Slowest relaxation of a stirred mixture of 4 species

N particles react by
2A ⇌ C + D, k = 2 forward, 1 back
A + C ⇌ 2D, k = 1 forward, 2 back
A + D ⇌ B + C, k = 6 forward, 1 back
2B ⇌ B + D, k = 1 forward, 3 back
2B ⇌ 2D, k = 1 forward, 9 back
at rates k·nn′/N, or k·n(n − 1)/N for like reactants. Bound the master equation's least nonzero decay rate Δ, over all compositions, as N → ∞.

All bounds are rounded outwards (lower ones down, upper ones up). The percentage width comes from the printed bounds.

Write dp/dt = −Hp/N. Detailed balance holds at A:B:C:D = 1:3:2:1, so H is similar to a sum of positive terms hᵢⱼ, one for each pair of particles. Two particles: H = [[4,−1], [−4,1]] on AA,CD; H = [[1,0,0,−4], [0,4,−3,−18], [0,−2,3,0], [−1,−2,0,22]] on AC,BB,BD,DD; H = [[6,−1], [−6,1]] on AD,BC; and H = 0 on any other pair. So a pair term has norm 24.

Upper bounds. The fractions obey a′ = −4a² − ac − 6ad + bc + 2cd + 2d², b′ = 6ad − 3b² − bc + 3bd + 18d², c′ = 2a² − ac + 6ad − bc − cd + 2d², d′ = 2a² + 2ac − 6ad + 3b² + bc − 3bd − cd − 22d². Near an equilibrium, linear observables are eigenfunctions up to an error of order 1/√N, so each nonzero eigenvalue x of the linearized dynamics is at least Δ. Among the species present, its matrix is minus the Jacobian. For absent species it is instead minus the rate matrix of one such particle in that background, which counts as lost when a reaction leaves two of them. For example, by composition A:B:C:D,
0:0:1:0 has [[1,0,0,0], [0,1,0,0], [0,0,0,0], [0,0,0,1]], x(x − 1)³ = 0, so Δ ≤ 1.
1:3:2:1 has [[16,−2,−4,−2], [−6,17,3,−51], [−8,2,5,−8], [−2,−17,−4,61]]/7, x(49x³ − 693x² + 1802x − 756) = 0, so Δ ≤ 0.5196.

Lower bounds. H² sums products of pair terms that coincide (≥ 0), share one particle (T) or are disjoint (R ≥ 0). If T + tR ≥ κH for n particles and some fixed t, averaging over the n-subsets of N particles gives T + tR(n − 3)/(N − 3) ≥ κH(N − 2)/(n − 2). For large N the left side is at most H², so Δ ≥ κ/(n − 2).

Lower bounds on Δ as n grows. Knabe's version uses only the n-particle gap ε and the pair term's norm, and the other columns are κ/(n − 2):
n | largest matrix | gap ε of H ≥ | Knabe (ε − 24)/(n − 2) | t = 0 | t = 1 | t = 100 | seconds
3 | 19 | 0.07501 | none | fails (≈ −8.8) | fails (≈ −8.8) | fails (≈ −8.8) | 0.01
4 | 34 | 0.4878 | none | fails (≈ −5.0) | fails (≈ −3.8) | fails (≈ −1.5) | 0.02
5 | 55 | 1.055 | none | fails (≈ −3.2) | fails (≈ −2.2) | 0.295 | 0.03
7 | 119 | 2.272 | none | fails (≈ −1.8) | fails (≈ −0.72) | 0.479 | 0.06
10 | 285 | 4.254 | none | fails (≈ −0.91) | 0.00858 | 0.507 | 0.5

So 0.507 ≤ Δ ≤ 0.5196, a width of 2.4% of the upper bound. A worst state (uncertified) at n = 10, t = 100 has mean composition 13:42:32:13%, against 14:43:29:14% for the best equilibrium above.